The monomer–dimer gas on a two-dimensional net with coordination 4, 6 and 8

The infinite net has sites A, B, C and D in each cell (r₁,r₂). The bonds are A–A(0,1), A–B, A–D(−1,0), B–B(0,1), B–C, B–C(0,−1), B–C(0,1), C–C(0,1), C–D, C–D(0,−1), C–D(0,1), D–D(0,1) and their translates, where a bare letter means cell 0. Dimers cover bonds, no two sharing a site, with activity z = 1/2. Bound the pressure p = lim (ln Z)/N per site.

Bounds are rounded outwards (lower ones down, upper ones up). Gaps and percentages come from the printed numbers.

By Heilmann–Lieb the matching polynomial's roots are real, with squares x ≤ 4(8 − 1) = 28. So p is the mean of g(x) = ½ ln(1 + (1/2)x), whose derivatives alternate in sign. By Godsil, ⟨xᵏ⟩ counts closed walks of length 2k on the tree of self-avoiding paths.

From A, the paths of 1, 2, … steps number 4, 16, 88, 468, 2296, and the closed walks of 2, 4, … steps 4, 4² + 2×3 + 2×5 = 32, 4³ + 2×4×16 + 2×3² + 2×5² + 88 = 348, then 4588 and 68408.
From B or D, the paths of 1, 2, … steps number 6, 34, 174, 824, 3756, and the closed walks of 2, 4, … steps 6, 6² + 3 + 2×5 + 3×7 = 70, 6³ + 2×6×34 + 3² + 2×5² + 3×7² + 174 = 1004, then 15880 and 265208.
From C, the paths of 1, 2, … steps number 8, 44, 212, 964, 4288, and the closed walks of 2, 4, … steps 8, 8² + 6×5 + 2×7 = 108, 8³ + 2×8×44 + 6×5² + 2×7² + 212 = 1676, then 27716 and 475160.
With eight rings of 3 bonds per cell, the mean first departs from that on the tree of all non-reversing paths at k = 3: 1020 − 6×8/4 = 1008.

For k = 0, 1, …, the moments mₖ = ⟨xᵏ⟩ begin 1, 6, 70, 1008, 16016, 268496, 4649092, 82216490. The means of (28 − x)xᵏ begin 22, 98, 952, 12208, 179952, 2868796.

A Gauss, Radau or Lobatto rule replaces the spectrum by a few weighted nodes with the same moments up to order K, fixing none, one or both ends of x's range as nodes. The others are the roots of a polynomial that is orthogonal under the weight which vanishes at those ends. The rule integrates a Hermite interpolant of g, whose remainder has one sign, so rules with a node at 0 give lower bounds and the others upper bounds.
K = 1: Lobatto gives (11/14) g(0) + (3/14) g(28), so p ≥ 0.290.
   Gauss gives g(6), so p ≤ 0.694.
K = 2: Radau gives (17/35) g(0) + (18/35) g(35/3), so p ≥ 0.494.
   Radau gives (242/259) g(49/11) + (17/259) g(28) ≈ 0.5474 + 0.0889, so p ≤ 0.637.
K = 3: Lobatto gives (405/952) g(0) + 0.5517 g(68/7) + (41/1792) g(28) ≈ 0 + 0.4876 + 0.0310, so p ≥ 0.518.
   Gauss, from the roots of 17x² − 294x + 574, gives 0.7067 g(2.243) + 0.2933 g(15.05) ≈ 0.2658 + 0.3143, so p ≤ 0.581.
K = 4: Radau, from the roots of 41x² − 912x + 3752, gives (575/1876) g(0) + 0.4977 g(5.449) + 0.1958 g(16.80) ≈ 0 + 0.327 + 0.219, so p ≥ 0.546.
   Radau, from the roots of 81x² − 1252x + 2072, gives 0.6572 g(1.885) + 0.33527 g(13.572) + (23/3052) g(28) ≈ 0.2182 + 0.3440 + 0.0102, so p ≤ 0.573.
K = 5: Lobatto, from the roots of 259x² − 5369x + 19892, gives 0.2837 g(0) + 0.48927 g(4.831) + 0.22475 g(15.90) + 0.0022594 g(28) ≈ 0 + 0.300 + 0.246 + 0.003, so p ≥ 0.549.
   Gauss, from the roots of 805x³ − 21716x² + 139552x − 128632, gives 0.5071 g(1.103) + 0.34504 g(8.1882) + 0.1479 g(17.68) ≈ 0.1114 + 0.2809 + 0.1691, so p ≤ 0.562.
K = 6: Radau, from the roots of 321580x³ − 10213791x² + 89975152x − 192197432, gives 0.2246 g(0) + 0.4149 g(3.152) + 0.24030 g(10.431) + 0.120237 g(18.1787) ≈ 0 + 0.19630 + 0.21952 + 0.13896, so p ≥ 0.5547.
   Radau, from the roots of 2212420x³ − 56643209x² + 336550148x − 275763768, gives 0.477775 g(0.9725) + 0.354249 g(7.468) + 0.167327 g(17.162) + 0.000648699 g(28) ≈ 0.09466 + 0.27539 + 0.18906 + 0.00088, so p ≤ 0.5600.

Gaps are relative to the last row's midpoint, p ≈ 0.557, and K = 9 is skipped.
K | p ≥ | p ≤ | gap/p
6 | 0.5547 | 0.5600 | 0.95%
7 | 0.5554 | 0.5579 | 0.45%
8 | 0.5564 | 0.5576 | 0.22%
10 | 0.55677 | 0.55705 | 0.050%
These rules and 10 exact moments took 1 s. The Mayer series begins 3/2 − 35/8 + 21 − 1001/8 ≈ −107.0, with growing terms. At K = 8, knowing only x ≤ 56 gives p ≤ 0.5578, and having no ceiling p ≤ 0.5579, which multiply the gap by 1.2 and 1.3.

The covered share of the sites is ρ = ⟨zx/(1 + zx)⟩. Its derivatives in x alternate too, and the rules without the top node are Padé approximants. These are the first few.
ρ ≤ 6z/(1 + 6z) = 0.7500
ρ ≥ 18z/(3 + 35z) ≥ 0.4390
ρ ≤ (102z + 574z²)/(17 + 294z + 574z²) ≤ 0.6326
ρ ≥ (246z + 2602z²)/(41 + 912z + 3752z²) ≥ 0.5390
ρ ≤ (4830z + 73946z² + 128632z³)/(805 + 21716z + 139552z² + 128632z³) ≤ 0.5905
K = 10 gives 0.5725 ≤ ρ ≤ 0.5744. The Bethe approximation, which ignores rings, gives p ≈ 0.55795, and that lies 0.16% of p above the upper bound.